The best shape of cluster for the t–J model on the lonsdaleite lattice at n = 3/4

Spin-½ electrons move on an infinite three-dimensional lattice with sites A, B, C and D in each cell, and the operators c are projected so that no site is doubly occupied. Each cell's bonds, with the far end's cell offset in brackets, are of two types:
  α: A–B, C–D
  β: B–C, C–B(1,0,0), C–B(0,1,0), D–A(0,0,1), D–A(1,0,1), D–A(0,1,1)
Each site has four bonds.

  H = Σ_bonds [−t T_ij + J(S_i·S_j − (1/4) n_i n_j)],

with T_ij = Σ_σ (c†_iσ c_jσ + h.c.), n_i = n_i↑ + n_i↓ and S_i the spin at i. Here t = 1 and J = 0.3. There are n = 3/4 electrons per site, or 3 per cell, and e is the ground-state energy per site.

Which of these clusters of five sites gives the highest lower bound on e? Sites are named by position, so B100 is site B of cell (1,0,0).
  (a) A000 B000 C000 D000 A001
  (b) A010 B010 C010 C100 B110
  (c) A000 B000 C000 D000 B010
  (d) B000 C000 D000 A001 B010
  (e) B010 C010 D010 C100 B110
  (f) C000 D000 B010 C010 A011
  (g) A000 B000 C000 A010 B010
  (h) A000 B000 C000 B010 B100
  (i) B000 C000 D000 B010 B100

Bounds are rounded outwards (lower ones down, upper ones up). Gaps come from the printed numbers.

Averaging a ground state over the lattice's symmetries keeps its energy and gives equivalent terms equal means. All sites are equivalent. So if a cluster operator h has the same total coefficient, for each type of term, as one cell of H − μ Σ n_i, then 4e − 3μ = ⟨h⟩, which is at least the lowest level λ of h over all sectors of particle number and Sᶻ. Each bound has its own best μ, and a cluster's means refer to a mixture of the lowest states of h with the right density. A cell has two α bonds and six β bonds, so with the sites numbered as listed, equal weights are:
cluster | bonds | shape | weight of a bond (α, β) | of a site
(a) | α 12 34, β 23 45 | path | 1, 3 | 4/5
(b) | α 12, β 23 35 45 | path | 2, 2 | 4/5
(c) | α 12 34, β 23 35 | tree | 1, 3 | 4/5
(d) | α 23, β 12 25 34 | tree | 2, 2 | 4/5
(e) | α 23, β 12 25 45 | tree | 2, 2 | 4/5
(f) | α 12, β 13 25 34 | path | 2, 2 | 4/5
(g) | α 12 45, β 23 35 | path | 1, 3 | 4/5
(h) | α 12, β 23 34 35 | tree | 2, 2 | 4/5
(i) | α 23, β 12 24 25 | star | 2, 2 | 4/5

Upper bounds come from trial states. Uncorrelated sites, filled at random, have energy −27/320. A Fermi sea with one fixed spin direction on each site in a doubled cell (a net spin of 0.25 per site, densities that differ by up to 0.35 on equivalent sites) gives e ≤ −0.6295. Separate rods holding 3/4 of the bonds, in matrix-product states of bond dimension 120, give e ≤ −0.7032. A gap is the distance from a lower bound to −0.7032, relative to the energy −27/320 + 0.7032 ≈ 0.6188 gained over the uncorrelated sites.

Each bound is at its best μ. N lists the particle numbers in one optimal mixture, with uncertified probabilities.
cluster | equal weights | optimized weights | gap | N | seconds
(a) | −1.2763 | −1.1963 | 80% | 3 (0.25), 4 (0.75) | 0.2
(b) | −1.2142 | −1.1757 | 76% | 3 (0.25), 4 (0.75) | 0.1
(c) | −1.2910 | −1.1310 | 69% | 3 (0.25), 4 (0.75) | 0.1
(d) | −1.1939 | −1.1188 | 67% | 3 (0.25), 4 (0.75) | 0.1
(e) | −1.1939 | −1.1128 | 66% | 3 (0.25), 4 (0.75) | 0.1
(f) | −1.2142 | −1.1775 | 77% | 3 (0.25), 4 (0.75) | 0.1
(g) | −1.3106 | −1.1800 | 77% | 3 (0.25), 4 (0.75) | <0.1
(h) | −1.1939 | −1.1269 | 68% | 3 (0.25), 4 (0.75) | 0.1
(i) | −1.1418 | −1.0530 | 57% | 2 (0.125), 4 (0.875) | <0.1

Cluster (i) is best either way. Reweighting helps (c) most, by 0.1600.

The weights of (a), at μ = 2.2, round to
  h = −0.62 T_12 − 1.38 T_34 − 3.68 T_23 − 2.32 T_45 − 0.12 S_1·S_2 + 0.72 S_3·S_4 + 0.9 S_2·S_3 + 0.9 S_4·S_5 + 0.19 n_1 n_2 − 0.34 n_3 n_4 − 0.57 n_2 n_3 + 0.12 n_4 n_5 − 0.4 n_1 − 2.66 n_2 − 2.43 n_3 − 1.9 n_4 − 1.41 n_5.
With 0, 1, 2, … electrons the lowest levels are about 0.00, −6.52, −10.69, −11.386, −11.385, −10.82. The proved minimum gives e ≥ [−11.3864 + 2.2 × 3]/4 = −1.1966. A separate certificate, not shown, has less rounded coefficients, and its own minimum over all particle numbers gives −1.1963.

The weights of (e), at μ = 1.96, round to
  h = −2 T_23 − 1.65 T_12 − 2.8 T_25 − 1.55 T_45 + 0.6 S_2·S_3 + 0.74 S_1·S_2 + 0.87 S_2·S_5 + 0.19 S_4·S_5 − 0.15 n_2 n_3 + 0.76 n_1 n_2 − 0.4 n_2 n_5 − 0.81 n_4 n_5 − 1.27 n_1 − 4.25 n_2 − 0.71 n_3 − 0.03 n_4 − 1.58 n_5.
The levels are about 0.00, −6.94, −9.51, −10.333, −10.333, −9.46. The proved minimum gives e ≥ [−10.3329 + 1.96 × 3]/4 ≥ −1.1133. A separate certificate with less rounded coefficients gives −1.1128.

For (i), at μ = 1.33, h is the sum over rows of the coefficient times the average of the operators.
operators | equal share | mean at equal shares (uncertified) | optimized coefficient, rounded
n_i, total −5.32:
  n_1, n_4, n_5 | 3/5 | 0.80 | −0.87
  n_2 | 1/5 | 0.55 | −4.16
  n_3 | 1/5 | 0.80 | −0.29
The terms that leave no choice add −2 T_23 − 6(T_12 + T_24 + T_25)/3 + 0.6 S_2·S_3 − 0.15 n_2 n_3 + 1.8(S_1·S_2 + S_2·S_4 + S_2·S_5)/3 − 0.45(n_1 n_2 + n_2 n_4 + n_2 n_5)/3.
The levels are about 0.00, −6.67, −8.200, −8.170, −8.202, −6.82. The proved minimum gives e ≥ [−8.2021 + 1.33 × 3]/4 ≥ −1.0531. A separate certificate with less rounded coefficients gives −1.0530. Equal weights let ⟨n_3⟩ exceed ⟨n_2⟩ by 0.25, and the optimum brings both to about 0.75.

The gap 0.3498 of (i) splits among the terms of H by the difference of their uncertified means:
term | coefficient per site | mean in the bound | in the best trial state | part of the gap
T_ij on α bonds | −0.5 | 0.4454 | 0.2031 | 0.1212
T_ij on β bonds | −1.5 | 0.4454 | 0.3113 | 0.2012
S_i·S_j on α bonds | 0.15 | −0.1406 | −0.0937 | 0.0070
n_i n_j on α bonds | −0.0375 | 0.5183 | 0.5483 | −0.0011
S_i·S_j on β bonds | 0.45 | −0.1406 | −0.0893 | 0.0231
n_i n_j on β bonds | −0.1125 | 0.5183 | 0.5327 | −0.0016

Two shapes can share H, each adding its own λ. Pairing (i) with (a), (b), (c), (d), (e), (f), (g) or (h) gains nothing at this precision.

Result: −1.0530 ≤ e ≤ −0.7032, a gap of 57%. The lower bound comes from the separate certificate for cluster (i). The best mean-field energy found, −0.6295, is too high by 0.0737 to 0.4235.

With J set to zero, the optimized bounds become (a) −0.9592, (b) −0.9449, (c) −0.9428, (d) −0.9349, (e) −0.9309, (f) −0.9450, (g) −0.9493, (h) −0.9310 and (i) −0.8919, so the lead is unchanged.